One electron in NH₂⁸⁺, with neighbouring nuclei 0.8 bohr apart

Nuclei of charges 7, 1 and 1 are fixed at the corners of an equilateral triangle of side 0.8 bohr. In atomic units and in the continuum, an electron has h = −∇²/2 − Σ Zₖ/rₖ. Bound its lowest level E.

Final and intermediate bounds are rounded outwards (lower ones down, upper ones up), with their coefficients rounded in the safe direction. Gaps come from the printed bounds.

1. The united atom. With kinetic shares 7/9, 1/9, 1/9, h is an average of atoms of charge 9, so E ≥ −9²/2 = −40.5.

2. One function on each nucleus. With K = (κ² − ∇²)/2, each 1/rₖ is K/κ on e^(−κrₖ) and at most K/(2κ) on its K-orthogonal complement (Coulomb Sturmians). In K's inner product their normalized overlap is S = (1 + κd)e^(−κd) at distance d. So h's nth level is at least −κ²/2 if Σ Zₖ + λₙ ≤ 2κ, where λₙ is the nth largest eigenvalue of SₖₗZₗ.
At κ = 8.04, S is at most 0.0120 (d = 0.8), and λ₁ is at most the largest row sum with the weights 1, 0.014, 0.014:
nucleus 1: 7 + 0.028·0.0120 ≤ 7.001
nuclei 2 and 3: 1 + (7.014·0.0120)/0.014 = 7.012
As 9 + 7.012 ≤ 2·8.04, E ≥ −8.04²/2 ≥ −32.33.

3. A ball around each nucleus. For any vector field F, −∇² ≥ div F − F². Take F outward, of size Z(1 − x²) with x = r/a, in disjoint balls of radius a, and zero outside. In a ball that leaves the potential −W, with W ≤ Z²(1 − x²)²/2 + 2Zx/a + Σ Zₖ/(dₖ − ax), summed over the other nuclei at distances dₖ. That sum is convex, so it lies below its chord. The resulting quartic is convex for x ≥ 0.6, and below that x² − x⁴/2 ≥ 0.82x². Outside the balls the attraction is harmonic, so it peaks on a surface, where it's below W. Hence E ≥ −max W.
Nucleus 1, a = 0.56: the chord runs from 2/0.8 = 2.5 to 2/0.24 ≤ 8.334, so
W ≤ 27 + 30.84x − 49x² + 49x⁴/2 ≤ max(27 + 30.84²/(4·40.18), 33.34) = 33.34.
Nuclei 2 and 3, a = 0.24: the chord runs from 8/0.8 = 10 to 8/0.56 ≤ 14.29, so
W ≤ 10.5 + 12.63x − x² + x⁴/2 ≤ max(10.5 + 0.6·12.63 − 0.36·0.82, 22.63) = 22.63.
So E ≥ −33.34.

4. A trial state. Put e^(−s) at nucleus 1, with s = 7r. Its kinetic energy is (1/2)·7², and its potential is 7·v(s), with v = 1/s − (1/s + 1)e^(−2s).
Charge 7 at the centre: v = 1.
Charge 2 at distance 0.8: s = 5.6 and v ≥ 0.17855.
So E ≤ (1/2)·7² − 7·(7 + 2·0.17855) ≤ −26.99.

Result: −32.33 ≤ E ≤ −26.99. Relative to the trial state's total binding, 26.99, the gaps are 50.1% (united atom), 19.8% (Sturmians) and 23.5% (balls). The nuclei repel by 15/0.8 = 18.75, so the total is at least −13.58, above the −49/2 of separated nuclei.

Second case. Nuclei of charges 7, 1 and 1 are fixed at the corners of an equilateral triangle of side 1.65 bohr.

1. The united atom. As in the last case.

2. A ball around each nucleus.
Nucleus 1, a = 1.155: the chord runs from 2/1.65 ≤ 1.213 to 2/0.495 ≤ 4.041, so
W ≤ 25.713 + 14.95x − 49x² + 49x⁴/2 ≤ max(25.713 + 14.95²/(4·40.18), 16.163) ≤ 27.11.
Nuclei 2 and 3, a = 0.495: the chord runs from 8/1.65 ≤ 4.849 to 8/1.155 ≤ 6.927, so
W ≤ 5.349 + 6.119x − x² + x⁴/2 ≤ max(5.349 + 0.6·6.119 − 0.36·0.82, 10.968) ≤ 10.97.
So E ≥ −27.11.

3. A trial state. Put e^(−s) at nucleus 1, with s = 7r. Its kinetic energy is (1/2)·7², and its potential is 7·v(s), with v = 1/s − (1/s + 1)e^(−2s).
Charge 7 at the centre: v = 1.
Charge 2 at distance 1.65: s = 11.55 and v ≥ 0.086580.
So E ≤ (1/2)·7² − 7·(7 + 2·0.086580) ≤ −25.71.

Result: −27.11 ≤ E ≤ −25.71. Relative to the trial state's total binding, 25.71, the gaps are 57.5% (united atom) and 5.4% (balls). The nuclei repel by 15/1.65 ≥ 9.09, so the total is at least −18.02, above the −49/2 of separated nuclei.

Third case. Nuclei of charges 7, 1 and 1 are fixed at the corners of an equilateral triangle of side 3 bohr.

1. The united atom. As in the last case.

2. A ball around each nucleus.
Nucleus 1, a = 2.1: the chord runs from 2/3 ≤ 0.6667 to 2/0.9 ≤ 2.223, so
W ≤ 25.1667 + 8.223x − 49x² + 49x⁴/2 ≤ max(25.1667 + 8.223²/(4·40.18), 8.8897) ≤ 25.59.
Nuclei 2 and 3, a = 0.9: the chord runs from 8/3 ≤ 2.667 to 8/2.1 ≤ 3.810, so
W ≤ 3.167 + 3.366x − x² + x⁴/2 ≤ max(3.167 + 0.6·3.366 − 0.36·0.82, 6.033) ≤ 6.04.
So E ≥ −25.59.

3. A trial state. Put e^(−s) at nucleus 1, with s = 7r. Its kinetic energy is (1/2)·7², and its potential is 7·v(s), with v = 1/s − (1/s + 1)e^(−2s).
Charge 7 at the centre: v = 1.
Charge 2 at distance 3: s = 21 and v ≥ 0.047619.
So E ≤ (1/2)·7² − 7·(7 + 2·0.047619) ≤ −25.16.

Result: −25.59 ≤ E ≤ −25.16. Relative to the trial state's total binding, 25.16, the gaps are 61.0% (united atom) and 1.7% (balls). The nuclei repel by 15/3 = 5, so the total is at least −20.59, above the −49/2 of separated nuclei.